A strict-correlation bound on the ground state of five electrons hopping on 12 sites in a row

A finite lattice model has five spin-polarized electrons, at most one per site. The sites are at A 0, B 1, C 2, D 3, E 4, F 5, G 6, H 7, J 8, K 9, L 10, M 11. The screened pair energy 200 exp(−r/3)/r is rounded to w = 143, 51, 25, 13, 8, 5, 3, 2, 1, 1, 0 at distances r = 1, 2, 3, 4, 5, 6, 7, 8, 9, 10, 11. With n_i counting the particles on site i, the Hamiltonian is Ĥ = T + W, where W is the total repulsion and T hops with amplitude −t = −15 along the bonds AB, BC, CD, DE, EF, FG, GH, HJ, JK, KL, LM. E₀ is its lowest eigenvalue.

Bounds are rounded outwards (lower ones down, upper ones up). Gaps come from the printed numbers.

The pair energies are
    B   C   D   E   F   G   H   J   K   L   M
A 143  51  25  13   8   5   3   2   1   1   0
B     143  51  25  13   8   5   3   2   1   1
C         143  51  25  13   8   5   3   2   1
D             143  51  25  13   8   5   3   2
E                 143  51  25  13   8   5   3
F                     143  51  25  13   8   5
G                         143  51  25  13   8
H                             143  51  25  13
J                                 143  51  25
K                                     143  51
L                                         143

Upper bounds. Without hopping, a best configuration (list of occupied sites) is ACFJM, with repulsion 51 + 8 + 2 + 0 + 25 + 5 + 1 + 25 + 5 + 25 = 147, so E₀ ≤ 147. A trial vector from diagonalizing 792 states gives E₀ ≤ 88.89, with ⟨n⟩ = A 0.91, B 0.10, C 0.37, D 0.56, E 0.11, F 0.46, G 0.46, H 0.11, J 0.56, K 0.37, L 0.10, M 0.91 (rounding makes them total 5.02). Gaps are relative to the 58.11 that hopping gains.

Lower bounds. For any potential u, Ĥ = (T + Σ u_i n_i) + (W − Σ u_i n_i). The first part describes free fermions, and is at least the sum of its lowest filled levels, which are rounded down here. The second is classical, and is at least its minimum over the 792 configurations.
1. Take u = 0. The filled levels sum to −29.13 − 26.57 − 22.46 − 17.05 − 10.64 = −105.85. The classical minimum is 147, at ACFJM (tied with ADGKM). So E₀ ≥ 41.15 (gap 82%).
2. Take the mean field of the trial occupations, Σ_{j≠i} w_ij ⟨n_j⟩, rounded and shifted: u = (0, 171, 113, 84, 162, 101, 101, 162, 84, 113, 171, 0). The filled levels sum to −1.33 − 1.33 + 74.48 + 74.95 + 83.86 = 230.63. The classical minimum is 290 − 779 = −489, at BCEHL (tied with BEHKL). So E₀ ≥ −258.37 (gap 598%).
3. Maximize over u, which is Kohn–Sham theory with the strictly correlated functional, and round: u = (0, 31, 10, 14, 18, 16, 16, 18, 14, 10, 31, 0). The filled levels sum to −13.78 − 12.20 − 8.12 − 5.01 − 1.19 = −40.30. The classical minimum is 184 − 77 = 107, at ACEHL (tied with 11 others). So E₀ ≥ 66.70 (gap 38%).

Before u is rounded, mixtures of the free ground states and of the classical minima share one density, A 0.81, B 0.19, C 0.44, D 0.42, E 0.26, F 0.38, G 0.38, H 0.26, J 0.42, K 0.44, L 0.19, M 0.81 (uncertified). The determinant of the filled levels is itself a trial state, with energy at most 116.2. The gap of 22.19 has two sources: the trial vector lies 10.86 above step 3's sum of levels and 11.33 above its classical minimum. Eight of the vector's likeliest configurations are
configuration | repulsion W | Σu | W − Σu above its minimum | probability
ADFJM | 151 | 44 | 0 | 0.115
ADGJM | 151 | 44 | 0 | 0.115
ACFJM | 147 | 40 | 0 | 0.112
ADGKM | 147 | 40 | 0 | 0.112
ACGJM | 161 | 40 | 14 | 0.055
ADFKM | 161 | 40 | 14 | 0.055
ACFKM | 158 | 36 | 15 | 0.047
ACGKM | 158 | 36 | 15 | 0.047

Changing the hopping, with u optimized anew and each gap relative to that hopping's gain:
t | E₀ ≥, with u = 0 | E₀ ≥, best u | E₀ ≤ | gap
3 | 125.8 | 135.16 | 141.48 | 114%
8 | 90.5 | 108.68 | 122.31 | 55%
15 | 41.1 | 66.70 | 88.89 | 38%
30 | −64.7 | −31.55 | 4.18 | 25%
80 | −417.5 | −373.83 | −321.74 | 11%
300 | −1969.6 | −1916.93 | −1853.84 | 3.2%